Four strictly correlated electrons in a dot of 13 squares

In the continuous plane, the density ρ is constant on unit squares, listed with their lowest corners: A (1,0) 0.3, B (2,0) 0.3, C (3,0) 0.3, D (4,0) 0.2, E (1,1) 0.3, F (2,1) 0.8, G (3,1) 0.3, H (4,1) 0.2, J (0,2) 0.2, K (1,2) 0.3, L (2,2) 0.3, M (3,2) 0.3, P (2,3) 0.2. Pairs at distance d repel with w = 1/√(d² + 1). V is the least mean repulsion of any plan, a joint distribution of the 4 positions with density ρ.

Bounds on V are rounded outwards (lower ones down, upper ones up), and the constant κ is rounded up. Gaps come from the printed numbers.

With ∫rρ = (10.4, 6.4) and ∫r²ρ ≈ 45.07, the mean d² of a pair is at most (2/3)(45.07 − 149.12/4) ≈ 5.19, which would need a fixed centre of mass. As w is falling and convex in d², V ≥ 2.411.

A plan on cell centres becomes a continuous one, with the same distances, when all particles slide together across their cells. This one gives V ≤ 2.820:
probability | cells | d² | repulsion, rounded
0.1 | ADFL | 9, 2, 5, 5, 8, 1 | 0.3162 + 0.5774 + 0.4082 + 0.4082 + 0.3333 + 0.7071 = 2.7504
0.1 | AFGP | 2, 5, 10, 1, 4, 5 | 0.5774 + 0.4082 + 0.3015 + 0.7071 + 0.4472 + 0.4082 = 2.8496
0.1 | AFHK | 2, 10, 4, 4, 2, 10 | 0.5774 + 0.3015 + 0.4472 + 0.4472 + 0.5774 + 0.3015 = 2.6522
0.2 | BEGL | 2, 2, 4, 4, 2, 2 | 0.5774 + 0.5774 + 0.4472 + 0.4472 + 0.5774 + 0.5774 = 3.2040
0.1 | BFHK | 1, 5, 5, 4, 2, 10 | 0.7071 + 0.4082 + 0.4082 + 0.4472 + 0.5774 + 0.3015 = 2.8496
0.2 | CFJM | 2, 13, 4, 5, 2, 9 | 0.5774 + 0.2673 + 0.4472 + 0.4082 + 0.5774 + 0.3162 = 2.5937
0.1 | CFKM | 2, 8, 4, 2, 2, 4 | 0.5774 + 0.3333 + 0.4472 + 0.5774 + 0.5774 + 0.4472 = 2.9599
0.1 | DEFP | 10, 5, 13, 1, 5, 4 | 0.3015 + 0.4082 + 0.2673 + 0.7071 + 0.4082 + 0.4472 = 2.5395

For a lower bound, take any plan and round each coordinate up or down at random, independently and without bias, to a mesh of spacing h. That adds a variance of h²/6 on average, so if w″ ≤ κ the repulsion rises by at most κh²/6 for each pair and axis, or 2κh² in all. Here w″ peaks at d² = 1.5, and κ = 0.203 suffices. Whatever the plan, each cell's weight goes equally to its corners, giving node occupations m. So for any potential u on the nodes, the rounded plan costs at least the mesh bound, Σmu + min(repulsion − Σu), minimized over all their configurations. For h = 1, with an optimal u rounded:
y = 0, x = 1, 2, 3, 4, 5: m = 0.075, 0.15, 0.15, 0.125, 0.05; u = 0.166, 0.408, 0.489, 0.251, 0.025
y = 1, x = 1, 2, 3, 4, 5: m = 0.15, 0.425, 0.425, 0.25, 0.1; u = 0.412, 0.796, 0.873, 0.497, 0.142
y = 2, x = 0, 1, 2, 3, 4, 5: m = 0.05, 0.2, 0.425, 0.425, 0.2, 0.05; u = 0.08, 0.492, 0.88, 0.869, 0.496, 0.134
y = 3, x = 0, 1, 2, 3, 4: m = 0.05, 0.125, 0.2, 0.2, 0.075; u = 0, 0.26, 0.506, 0.503, 0.257
y = 4, x = 2, 3: m = 0.05, 0.05; u = 0.145, 0.138
Rounded down, Σmu is 2.3085 and the minimum is 0.2628, with particles at (2, 0), (4, 1), (2, 2) and (3, 3).

Finer meshes, with upper bounds from sliding plans across cells of side h (the best of which stands for V in gap/V), give
h | nodes | mesh bound | 2κh², rounded up | V ≥ | V ≤ | gap/V | time
1 | 23 | 2.571 | 0.406 | 2.165 | 2.820 | 24% | 0.04 s
1/2 | 71 | 2.652 | 0.102 | 2.550 | 2.717 | 6.2% | 0.9 s
1/3 | 145 | 2.669 | 0.046 | 2.623 | 2.698 | 2.8% | 13 s

Averages over the finest plan (uncertified):
one electron in | the others' centre | nearest neighbour
A, around (1.5, 0.5) | (2.9, 1.9) | 1.6
B, around (2.5, 0.5) | (2.6, 2.0) | 1.4
C, around (3.5, 0.5) | (2.2, 2.0) | 1.6
D, around (4.5, 0.5) | (2.3, 1.8) | 2.0
E, around (1.5, 1.5) | (3.2, 1.6) | 1.4
F, around (2.5, 1.5) | (2.6, 1.6) | 1.4
G, around (3.5, 1.5) | (2.2, 1.7) | 1.4
H, around (4.5, 1.5) | (2.1, 1.6) | 1.8
J, around (0.5, 2.5) | (3.0, 1.4) | 2.0
K, around (1.5, 2.5) | (3.0, 1.2) | 1.6
L, around (2.5, 2.5) | (2.7, 1.2) | 1.4
M, around (3.5, 2.5) | (2.3, 1.3) | 1.6
P, around (2.5, 3.5) | (2.6, 1.1) | 1.9